A rotating quantum dot: 5 spin-polarized electrons with angular momentum 18 at coupling 1

In the 2D continuum and in oscillator units, 5 spin-polarized electrons have H = Σ (pᵢ² + rᵢ²)/2 + Σ 1/rᵢⱼ, with ten pairs. Bound the lowest energy E with total angular momentum 18.

Final and intermediate bounds are rounded outwards (lower ones down, upper ones up), with their coefficients rounded in the safe direction. Gaps come from the printed bounds.

1. No repulsion. Angular momentum 18 takes at least 18 quanta, so E ≥ 18 + 5 = 23.

2. A tangent. 1/r is convex in r², so 1/r ≥ 3/(2d) − r²/(2d³) for any d > 0, which leaves a solvable oscillator. The sum of rᵢⱼ² is the particle number times the sum of squared distances from the centre of mass, so only the relative modes soften, to a frequency Ω. Here Ω² = 1 − 5/d³ and the constant is 15/d. The 18 quanta cost 1 each in the centre of mass and Ω < 1 otherwise, so with zero-point motion the oscillators give at least 1 + 22Ω. At and near the optimized d:
d = 3.1: Ω = √(1 − 5/3.1³) ≥ 0.9122 and E ≥ 1 + 22·0.9122 + 15/3.1 ≥ 25.907
d = 3.4: Ω = √(1 − 5/3.4³) ≥ 0.9342 and E ≥ 1 + 22·0.9342 + 15/3.4 ≥ 25.964
d = 4.3: Ω = √(1 − 5/4.3³) ≥ 0.9680 and E ≥ 1 + 22·0.9680 + 15/4.3 ≥ 25.784

3. A determinant. Fill the unit oscillator's orbitals, labelled by right and left circular quanta: (0,0) (3,0) (4,0) (5,0) (6,0) for all spins parallel. The pair distribution follows from the form factors ⟨a|e^(ik·r)|b⟩, quoted without e^(−x/2), where x = k²/2. Each mode contributes the Laguerre polynomial Lₙ(y) on the diagonal, and the squared modulus (m!/n!)y^(n−m)[Lₘ^(n−m)(y)]² between m < n quanta, with y = x/2. The squared form factors between different orbitals are x³/48 for (0,0)(3,0); x⁴/384 for (0,0)(4,0); x⁵/3840 for (0,0)(5,0); x⁶/46080 for (0,0)(6,0); 2x − 3x² + 13x³/8 − 19x⁴/48 + 3x⁵/64 − x⁶/384 + x⁷/18432 for (3,0)(4,0); 5x²/4 − 5x³/4 + 15x⁴/32 − x⁵/12 + 23x⁶/3072 − x⁷/3072 + x⁸/184320 for (3,0)(5,0); 5x³/12 − 5x⁴/16 + 23x⁵/256 − 29x⁶/2304 + 7x⁷/7680 − x⁸/30720 + x⁹/2211840 for (3,0)(6,0); 5x/2 − 5x² + 15x³/4 − 65x⁴/48 + 101x⁵/384 − 11x⁶/384 + x⁷/576 − x⁸/18432 + x⁹/1474560 for (4,0)(5,0); 15x²/8 − 5x³/2 + 125x⁴/96 − 11x⁵/32 + 13x⁶/256 − 5x⁷/1152 + 13x⁸/61440 − x⁹/184320 + x¹⁰/17694720 for (4,0)(6,0); 3x − 15x²/2 + 115x³/16 − 55x⁴/16 + 89x⁵/96 − 0.15x⁶ + 23x⁷/1536 − 17x⁸/18432 + 5x⁹/147456 − x¹⁰/1474560 + x¹¹/176947200 for (5,0)(6,0).
The diagonal form factors sum to 5 − 9x + 17x²/4 − 35x³/48 + 7x⁴/128 − 7x⁵/3840 + x⁶/46080, whose square is 25 − 90x + 247x²/2 − 2011x³/24 + 2031x⁴/64 − 2765x⁵/384 + 7907x⁶/7680 − 1469x⁷/15360 + 4301x⁸/737280 − 511x⁹/2211840 + 7x¹⁰/1228800 − 7x¹¹/88473600 + x¹²/2123366400.
Exchange removes the sum of all squared moduli, 5 − 3x + 21x²/4 − 55x³/12 + 19x⁴/8 − 0.7375x⁵ + 1693x⁶/11520 − 877x⁷/46080 + 1187x⁸/737280 − 97x⁹/1105920 + 131x¹⁰/44236800 − x¹¹/17694720 + x¹²/2123366400.
Halving the rest, Σ⟨e^(ik·rᵢⱼ)⟩ = (10 − 87x/2 + 473x²/8 − 1901x³/48 + 1879x⁴/128 − 12409x⁵/3840 + 4067x⁶/9216 − 353x⁷/9216 + 173x⁸/81920 − 317x⁹/4423680 + 121x¹⁰/88473600 − x¹¹/88473600)e^(−x). By Fourier transformation, xʲe^(−x) adds to ⟨rˢ⟩ the Gaussian's value times (−s/2)(1 − s/2)…(j − 1 − s/2).
In Σ⟨1/rᵢⱼ⟩ the powers of x count as 1, 1/2, 3/4, 15/8, … times √(π/2), which gives (10 − 87/4 + 1419/32 − 9505/128 + 197295/2048 − 781767/8192 + 4697385/65536 − 5300295/131072 + 70135065/4194304 − 80915835/16777216 + 117366249/134217728 − 20369349/268435456)·√(π/2) ≤ 3.9810.
Its centre of mass isn't in the ground state, so the determinant is kept whole, with the oscillator energy 23, half of it kinetic.

4. The upper bound. Stretching that state by t gives ⟨H⟩ ≤ 23/(2t²) + 23t²/2 + 3.981/t. At t = 1.04, E ≤ 26.899.

Result: 25.964 ≤ E ≤ 26.899. The gap is 24.0% of the trial energy's rise above step 1, 3.899.

The single tangent and the same determinant at other couplings, with gaps relative to the upper bound's rise above 23:
Coupling 0.2: 23.6008 ≤ 1 + 22·√(1 − 1/3.3³) + 3/3.3 ≤ E ≤ (23/2)(1.01² + 1/1.01²) + 0.7962/1.01 ≤ 23.7929, a gap of 24.2%
Coupling 0.6: 24.7907 ≤ 1 + 22·√(1 − 3/3.4³) + 9/3.4 ≤ E ≤ (23/2)(1.026² + 1/1.026²) + 2.3886/1.026 ≤ 25.3584, a gap of 24.1%
Coupling 1.5: 27.411 ≤ 1 + 22·√(1 − 7.5/3.5³) + 22.5/3.5 ≤ E ≤ (23/2)(1.06² + 1/1.06²) + 5.9715/1.06 ≤ 28.790, a gap of 23.8%
Coupling 2.5: 30.240 ≤ 1 + 22·√(1 − 12.5/3.6³) + 37.5/3.6 ≤ E ≤ (23/2)(1.1² + 1/1.1²) + 9.9525/1.1 ≤ 32.467, a gap of 23.5%
Coupling 5: 36.969 ≤ 1 + 22·√(1 − 25/3.8³) + 75/3.8 ≤ E ≤ (23/2)(1.2² + 1/1.2²) + 19.905/1.2 ≤ 41.134, a gap of 23.0%